Casimir inequalities for a spin-½ Heisenberg strip with two sites, one triangle and one square per cell

Each cell n ∈ ℤ has spins aₙ and bₙ of length ½ (ħ = 1), and

H = Σₙ [aₙ·bₙ + aₙ·aₙ₊₁ + aₙ·aₙ₊₂ + bₙ·bₙ₊₂].

Bound the ground-state energy per cell, e, in exact rationals by adding angular momenta.

Bounds and percentage ranges are rounded outwards (lower ends down, upper ends up), but a fraction's decimal after ≈ is rounded to the nearest. The gap and percentages come from the printed bounds.

Averaged over n, let x = ⟨aₙ·bₙ⟩, y = ⟨aₙ·aₙ₊₁⟩, z = ⟨aₙ·aₙ₊₂⟩ and u = ⟨bₙ·bₙ₊₂⟩, so that e = x + y + z + u. A block here is two groups of spins, with one coupling inside each and one between them. The pairs in a group of total length A add up to [A(A + 1) − Σs(s + 1)]/2, and groups of lengths A ≥ B have a scalar product in [−B(A + 1), AB]. A block's lowest level, averaged over its images under the lattice's symmetries, is a linear inequality on the means, and a linear program combines these.

Single bonds give x ≥ −3/4, y ≥ −3/4, z ≥ −3/4 and u ≥ −3/4, so e ≥ −3/4 − 3/4 − 3/4 − 3/4 = −3.

Blocks of three spins:
- b₃·(b₁ + a₃) ≥ −½×(1 + 1), so x + u ≥ −1 (the last optimum had −3/2).
- (a₁ + a₂ + a₃)² ≥ 3/4 (spin ½ or more) puts its three pairs' sum at or above (3/4 − 3×3/4)/2, so 2y + z ≥ −3/4 (was −9/4).
- a₃·(a₁ + a₅) ≥ −½×(1 + 1), so z ≥ −1/2 (was −3/4).
Then e = (x + u) + (1/2)(2y + z) + (1/2)z ≥ −1 − 3/8 − 1/4 = −13/8 = −1.625. An optimal point is x = −1/2, y = −1/8, z = −1/2, u = −1/2.

Blocks of four spins:
- a₃·(a₁ + b₃ + a₅) ≥ −½×(3/2 + 1), so x + 2z ≥ −5/4 (was −3/2).
- b₃·(b₁ + a₃ + b₅) ≥ −½×(3/2 + 1), so x + 2u ≥ −5/4 (was −3/2).
Then e = (1/4)(x + 2z) + (1/2)(x + u) + (1/4)(x + 2u) + (1/2)(2y + z) ≥ −5/16 − 1/2 − 5/16 − 3/8 = −3/2 = −1.5. An optimal point is x = −3/4, y = −1/4, z = −1/4, u = −1/4. Such blocks of five or six gain nothing in x, y, z and u alone.

Bring in the uncoupled p = ⟨aₙ·bₙ₊₁ + bₙ·aₙ₊₁⟩/2, which must cancel in the end:
- With a₂ + a₃ of length 0 or 1, (a₂ + a₃)·(a₁ + b₂ + b₃ + a₄) + 3 a₂·a₃ is at least 0 − 9/4 = −9/4 or −3 + 3/4 = −9/4, so 2x + 5y + 2z + 2p ≥ −9/4.
- With b₁ + b₃ of length 0 or 1, −2 a₂·(b₁ + b₃) + b₁·b₃ is at least 0 − 3/4 = −3/4 or −1 + 1/4 = −3/4, so u − 4p ≥ −3/4.
Then e = (1/8)(2x + 5y + 2z + 2p) + (9/32)(x + 2z) + (15/32)(x + 2u) + (3/16)(2y + z) + (1/16)(u − 4p) ≥ −9/32 − 45/128 − 75/128 − 9/64 − 3/64 = −45/32 ≈ −1.4063. An optimal point is x = −3/8, y = −5/32, z = −7/16, u = −7/16, p = 5/64.

Bring in the uncoupled q = ⟨aₙ·bₙ₊₂ + bₙ·aₙ₊₂⟩/2, r = ⟨aₙ·aₙ₊₃⟩ and t = ⟨aₙ·aₙ₊₄⟩, which must cancel in the end:
- With a₁ + a₂ + b₃ + a₄ + a₅ of length ½, 3/2 or 5/2, 5 a₃·(a₁ + a₂ + b₃ + a₄ + a₅) + a₁·a₂ + a₁·b₃ + a₁·a₄ + a₁·a₅ + a₂·b₃ + a₂·a₄ + a₂·a₅ + b₃·a₄ + b₃·a₅ + a₄·a₅ is at least −15/4 − 3/2 = −21/4, −25/4 + 0 = −25/4 or −35/4 + 5/2 = −25/4, so 5x + 12y + 11z + 2p + 2q + 2r + t ≥ −25/4.
- With a₁ + b₃ + a₅ of length ½ or 3/2, 3 a₃·(a₁ + b₃ + a₅) + a₁·b₃ + a₁·a₅ + b₃·a₅ is at least −9/4 − 3/4 = −3 or −15/4 + 3/4 = −3, so 3x + 6z + 2q + t ≥ −3.
- (b₁ + a₃ + b₃)² ≥ 3/4 (spin ½ or more) puts its three pairs' sum at or above (3/4 − 3×3/4)/2, so x + u + q ≥ −3/4.
- With a₂ + a₃ of length 0 or 1, −2 b₁·(a₂ + a₃) + a₂·a₃ is at least 0 − 3/4 = −3/4 or −1 + 1/4 = −3/4, so y − 2p − 2q ≥ −3/4.
- With a₁ + a₂ of length 0 or 1, −2 a₅·(a₁ + a₂) + a₁·a₂ is at least 0 − 3/4 = −3/4 or −1 + 1/4 = −3/4, so y − 2r − 2t ≥ −3/4.
- With a₁ + a₅ of length 0 or 1, −2 b₃·(a₁ + a₅) + a₁·a₅ is at least 0 − 3/4 = −3/4 or −1 + 1/4 = −3/4, so −4q + t ≥ −3/4.
Then e = (1/14)(5x + 12y + 11z + 2p + 2q + 2r + t) + (1/28)(3x + 6z + 2q + t) + (13/28)(x + 2u) + (1/14)(x + u + q) + (1/14)(y − 2p − 2q) + (1/14)(y − 2r − 2t) + (1/28)(−4q + t) ≥ −25/56 − 3/28 − 65/112 − 3/56 − 3/56 − 3/56 − 3/112 = −37/28 ≈ −1.3214. An optimal point is x = −19/28, y = −3/28, z = −1/4, u = −2/7, p = 3/28, q = 3/14, r = 3/14, t = 3/28.

All two-group blocks of up to six among nine consecutive spins (ordered a₁, b₁, a₂, …), with 13 unknowns, give e ≥ −1.3092 from 11 inequalities, a separate certificate that is not printed. The uncoupled p, q, r and t were picked with hindsight, by trying subsets of the means in this program's certificate.

From above, take products of blocks in which two groups at full length are coupled to their least total spin. The projection theorem gives the moments, and a bond between blocks has their product. Periods of 1, 2, 3 and 4 cells were searched.
- Single spins, repeated every four cells: point a₁, b₂, b₃, a₄ up and b₁, a₂, a₃, b₄ down. Then x = −1/4, y = (−2×1/4 + 2×1/4)/4 = 0, z = −1/4 and u = −1/4, so e ≤ −3/4 = −0.75.
- Pairs: nothing lower was found.
- Up to four spins, repeated every four cells: couple a₁ + b₃ (spin 1) with b₁ + a₃ (spin 1) to a singlet, so that, for example, ⟨a₁·b₁⟩ = −1/2; likewise a₂ + b₄ with b₂ + a₄. Then x = −1/2, y = 0, z = (−2×1/2 + 2×0)/4 = −1/4 and u = (−2×1/2 + 2×0)/4 = −1/4, so e ≤ −1.

Numerically, weighted clusters of 13 spins certify e ≥ −1.248 (3 s for the best cluster tried), and a matrix-product state of bond dimension 32 certifies e ≤ −1.177 (0.7 s). The gap between the rational bounds −1.3092 (from all two-group blocks) and −1 is 0.309, about 26% of |e| ≈ 1.177. By the numerical bounds, the rational lower bound's own error is 19 to 43% of that gap.

The matrix-product state has x = −0.4633, y = −0.0564, z = −0.3214, u = −0.3361, p = 0.0296, q = 0.2051, r = 0.0601 and t = 0.1149 (uncertified). Its excess over −37/28, which includes its own error, is the sum of each inequality's slack times its multiplier:

inequality | slack | multiplier | product
5x + 12y + 11z + 2p + 2q + 2r + t ≥ −25/4 | 0.4258 | 1/14 | 0.0304
3x + 6z + 2q + t ≥ −3 | 0.2068 | 1/28 | 0.0074
x + 2u ≥ −5/4 | 0.1145 | 13/28 | 0.0532
x + u + q ≥ −3/4 | 0.1557 | 1/14 | 0.0111
y − 2p − 2q ≥ −3/4 | 0.2242 | 1/14 | 0.0160
y − 2r − 2t ≥ −3/4 | 0.3436 | 1/14 | 0.0245
−4q + t ≥ −3/4 | 0.0445 | 1/28 | 0.0016

These products, from the rounded means, add up to 0.1442.

With coupling J on the u bonds, e = x + y + z + Ju. Keep to coupled pairs. Other blocks then matter too:
- b₃·(b₁ + b₅) ≥ −½×(1 + 1), so u ≥ −1/2.

J | optimal x, y, z, u | e ≥
0 to 3/2 | −3/4, −1/4, −1/4, −1/4 | −5/4 − (1/4)J
3/2 to 4 | −1/4, −1/8, −1/2, −1/2 | −7/8 − (1/2)J